23 + 2 unequal charges on the sphere S² with the Coulomb repulsion 1/r

25 classical particles lie on the unit sphere in ℝ³: 23 of kind A with charge q = 1 and 2 of kind B with charge q = 2. A pair at chord distance r has the energy qq′ times 1/r. Enclose the lowest total energy E₀.

Bounds are rounded outwards (lower ones down, upper ones up). Unless stated otherwise, gaps come from the printed bounds, and shares of the gap are rounded so that they add up.

With t = x·y = 1 − r²/2, two unit charges have f(t) = 1/(2 − 2t)^(1/2). The zonal polynomials of S² are P₁ = t, P₂ = (3t² − 1)/2, P₃ = (5t³ − 3t)/2, P₄ = (35t⁴ − 30t² + 3)/8, … By the addition theorem, Σ_ij z_i z_j P_k(t_ij) ≥ 0 for any weights z.

First take z = q. Then any h = Σ c_k P_k ≤ f with c₁, c₂, … ≥ 0 gives E₀ ≥ [729c₀ − 31h(1)]/2, as Σq = 27 and Σq² = 31. That is the Delsarte–Yudin problem for M = 729/31 ≈ 23.516 equal particles. If their low multipoles vanished, a particle's partners would have Σ t^j = M⟨t^j⟩ − 1, with the uniform average ⟨t^j⟩, that is −1, 6.8387, −1, 3.7032, −1, 2.3594, … The best h of degree m touches f at the nodes t of their Gauss or Radau rule, with weights w, and proves 15.5 Σ w f. The table skips some m, and uses the unrounded t and w.
m | t (w) | f(t) | lower bound
1 | −0.044 (22.52) | 0.6919 | 241.4
2 | −1 (5.59), 0.271 (16.92) | 0.5000, 0.8284 | 260.6
3 | −0.601 (11.12), 0.498 (11.4) | 0.5589, 0.9981 | 272.65
4 | −1 (2.44), −0.335 (11.32), 0.598 (8.75) | 0.5000, 0.6121, 1.115 | 277.57
5 | −0.793 (6), −0.078 (9.72), 0.665 (6.8) | 0.5280, 0.6809, 1.222 | 280.38
7 | −0.894 (3.15), −0.476 (6.42), 0.134 (7.45), 0.705 (5.5) | 0.5138, 0.5820, 0.7597, 1.302 | 281.648

A single h touches f at the same t for all pairs, whatever their charges. Instead give pairs of the kinds a and b their own h_ab = c_ab + Σ G_k[a, b] P_k ≤ f. If the matrices G_k are positive semidefinite, each multipole term T_k = ½ Σ_ij q_i q_j G_k[a_i, a_j] P_k(t_ij) is nonnegative, and E is a constant plus Σ_pairs qq′(f − h_ab) + Σ T_k. A certificate of degree 4, checked in interval arithmetic, is
h_AA = 0.84959 + 0.5914 P₁ + 0.365 P₂ + 0.1976 P₃ + 0.0744 P₄
h_AB = 0.84259 + 0.5602 P₁ + 0.3241 P₂ + 0.1564 P₃ + 0.0499 P₄
h_BB = 0.83319 + 0.5307 P₁ + 0.2878 P₂ + 0.1238 P₃ + 0.0335 P₄
The G_k pass an exact positivity test, with determinants 3.2×10⁻⁵, 6.2×10⁻⁶, 1.9×10⁻⁶, 2.4×10⁻⁶. The constant is qq′c_ab for each pair, less ½q² Σ_k G_k[a, a] for each particle:
E₀ ≥ 253 × 0.84959 + 92 × 0.84259 + 4 × 0.83319 − 11.5 × 1.2284 − 4 × 0.9758 = 277.76751.

Semidefinite programs give the best certificates. The middle columns are the dual optimum's nearest shell with at least 0.05 partners, as t (partners), and are uncertified.
degree | A around A | A around B | B around B | lower bound | seconds
1 | −0.033 (22) | −0.073 (23) | −0.114 (1) | 241.5 | 0.04
2 | 0.287 (16.6) | 0.231 (16.88) | 0.171 (1) | 260.7 | 0.07
4 | 0.619 (8.56) | 0.535 (8.88) | 0.441 (0.64) | 277.81 | 0.1
6 | 0.723 (5.49) | 0.605 (7.4) | 0.464 (0.05) | 281.850 | 0.2
8 | 0.737 (4.95) | 0.641 (6.39) | −0.704 (0.66) | 282.331 | 0.2
13 | 0.739 (4.87) | 0.64 (6.4) | −0.092 (0.66) | 282.356 | 0.4
22 | 0.739 (4.86) | 0.641 (6.36) | −0.099 (0.4) | 282.359 | 0.9

The best of 800 numerical descents (point group Cs) has its nearest pairs in these ranges (up to four in a row).
pairs | t (partners) | energy of all such pairs
A around A | 0.78 to 0.61 (4.78), 0.52 (0.17), 0.45 to 0.43 (0.35), 0.35 to 0.02 (6.26) | 207.919
A around B | 0.67 to 0.64 (5), 0.57 to 0.55 (1.5), 0.19 to 0.17 (2), 0.08 to 0.0009 (4) | 71.850
B around B | −0.04 (1) | 2.769
So 282.359 ≤ E₀ ≤ 282.538. Relative to the correlation energy (the 66.46 saved over random positions), the gap is 1.3% with a single h of degree 7, and with matrices 62% at degree 1, 33% at 2, 7.1% at 4, 1.0% at 6, 0.31% at 8, 0.27% at 13 and 0.27% at 22.

From unrounded values, the last gap comes from f − h on AA pairs (35%), T₈ (19%), f − h on AB pairs (13%), T₇ (8%) and other terms, each no larger (25% in all). In the degree-22 certificate, the top eigenvectors of G₁, G₂, …, times the charges, weight a B 1.83, 1.67, 1.46, 1.19, 0.86, 0.41, −0.14 times as much as an A, against the charge ratio 2.